Stability against breakup of charges (+4, −1, −1, −1, −1) of masses (∞, 10, 5, 1.5, 1) in a plane

Five point charges move in a continuous plane, with H = Σ pᵢ²/2mᵢ + Σᵢ<ⱼ qᵢqⱼ/rᵢⱼ and ħ = 1. Particles 1 to 5 have charges +4, −1, −1, −1, −1 and masses ∞, 10, 5, 1.5, 1. E is the bottom of the spectrum. Labels such as 12 name groups of particles. Is there a bound state, and by how much?

All bounds are rounded outwards (lower ones down, upper ones up). Percentages come from the printed numbers and, except the first trial function's, are rounded down.

By the HVZ theorem the continuum starts at the lowest breakup into two fragments. A trial energy proves binding only against lower bounds on those. A fragment with no attraction counts as 0, and a pair with attraction −g/r and ν = 1/mᵢ + 1/mⱼ has −2g²/ν. Triples are bounded below by a verified local energy (Barta) or by their pairs, and quadruples by a splitting into triples. Upper bounds come from Gaussians or from their own breakups. Rounded outwards:
12: g = 4, ν = 0.1, energy −320
13: g = 4, ν = 0.2, energy −160
14: g = 4, ν = 2/3, energy −48
15: g = 4, ν = 1, energy −32
123: [−423.74, −422.83], at least 32% below its pair 12
124: [−348.43, −347.74], at least 8.6% below its pair 12
125: [−338.95, −338.26], at least 5.7% below its pair 12
134: [−189.49, −189.01], at least 18% below its pair 13
135: [−179.14, −178.76], at least 11% below its pair 13
145: [−69.72, −69.53], at least 44% below its pair 14
1234: [−438.47, −436.33]
1235: [−434.30, −431.36]
1245: [−359.53, −358.21]
1345: [−200.87, −199.76]

The breakups are:
fragments | their charges | energy
1234 + 5 | +1, −1 | [−438.47, −436.33]
1235 + 4 | +1, −1 | [−434.30, −431.36]
123 + 45 | +2, −2 | [−423.74, −422.83]
1245 + 3 | +1, −1 | [−359.53, −358.21]
124 + 35 | +2, −2 | [−348.43, −347.74]
125 + 34 | +2, −2 | [−338.95, −338.26]
345 + 12 | −3, +3 | −320
1345 + 2 | +1, −1 | [−200.87, −199.76]
134 + 25 | +2, −2 | [−189.49, −189.01]
135 + 24 | +2, −2 | [−179.14, −178.76]
245 + 13 | −3, +3 | −160
145 + 23 | +2, −2 | [−69.72, −69.53]
235 + 14 | −3, +3 | −48
234 + 15 | −3, +3 | −32
2345 + 1 | −4, +4 | 0
The lowest is 1234 + 5. If the lowest breakup has oppositely charged fragments, their 1/r tail binds them. Here every breakup is of that type. So the system is bound whatever a trial function gives.

A first trial function is exp(−Σ aᵢⱼrᵢⱼ²), with a₁₂ = 2400, a₁₃ = 400, a₁₄ = 14, a₁₅ = 2.3 and the rest zero. Its kinetic energy is Σaν ≈ (2400 × 0.1 + 400 × 0.2 + 14 × 2/3 + 2.3 × 1) ≈ 332. Each ⟨1/r⟩ is √(2π/Ω), where Ω is the pair's resistance in a network of conductances aᵢⱼ: Ω₁₂ = 4.167×10⁻⁴, Ω₁₃ = 0.002500, Ω₁₄ = 0.07143, Ω₁₅ = 0.4348, Ω₂₃ = 0.002917, Ω₂₄ = 0.07185, Ω₂₅ = 0.4352, Ω₃₄ = 0.07393, Ω₃₅ = 0.4373, Ω₄₅ = 0.5062. The potential energy is −4 × 122.8 − 4 × 50.13 − 4 × 9.379 − 4 × 3.801 + 46.41 + 9.351 + 3.800 + 9.219 + 3.791 + 3.523 ≈ −668. The total, about −336, is 23% short of −438.47.

Sums of such Gaussians, with every aᵢⱼ locally optimized as a random search adds terms, under a growing cap on their widths, give in ball arithmetic the upper bounds U. Margins are relative, and rounded down.
Gaussians | U | margin below −438.47 | below −436.33 (no proof) | seconds
1 | −336 | −23.4% | −23.0% | 0.03
4 | −420 | −4.22% | −3.75% | 0.1
12 | −434 | −1.02% | −0.534% | 0.7
35 | −438.39 | −0.0183% | 0.472% | 2.0
100 | −439.47 | 0.228% | 0.719% | 5.8
300 | −439.69 | 0.278% | 0.770% | 29

U first passes −438.47 with 100 Gaussians. The system is bound, by at least 1.22. A separate splitting of H into triples gives E ≥ −443.0, so the binding energy is at most 6.67.

In the last trial state (⟨1/r⟩ is rounded so as to raise the energy, and ⟨r⟩ is uncertified):
pairs | qᵢqⱼ | ⟨1/r⟩ | ⟨r⟩ | ⟨r⟩ of the pair alone
12 | −4 | 155.91 | 0.0130 | 0.0125
13 | −4 | 67.787 | 0.0305 | 0.0250
14 | −4 | 12.796 | 0.167 | 0.0833
15 | −4 | 6.4316 | 0.339 | 0.125
23 | +1 | 51.854 | 0.0344 | –
24 | +1 | 12.324 | 0.168 | –
25 | +1 | 6.3306 | 0.339 | –
34 | +1 | 11.368 | 0.172 | –
35 | +1 | 6.0929 | 0.342 | –
45 | +1 | 4.3505 | 0.402 | –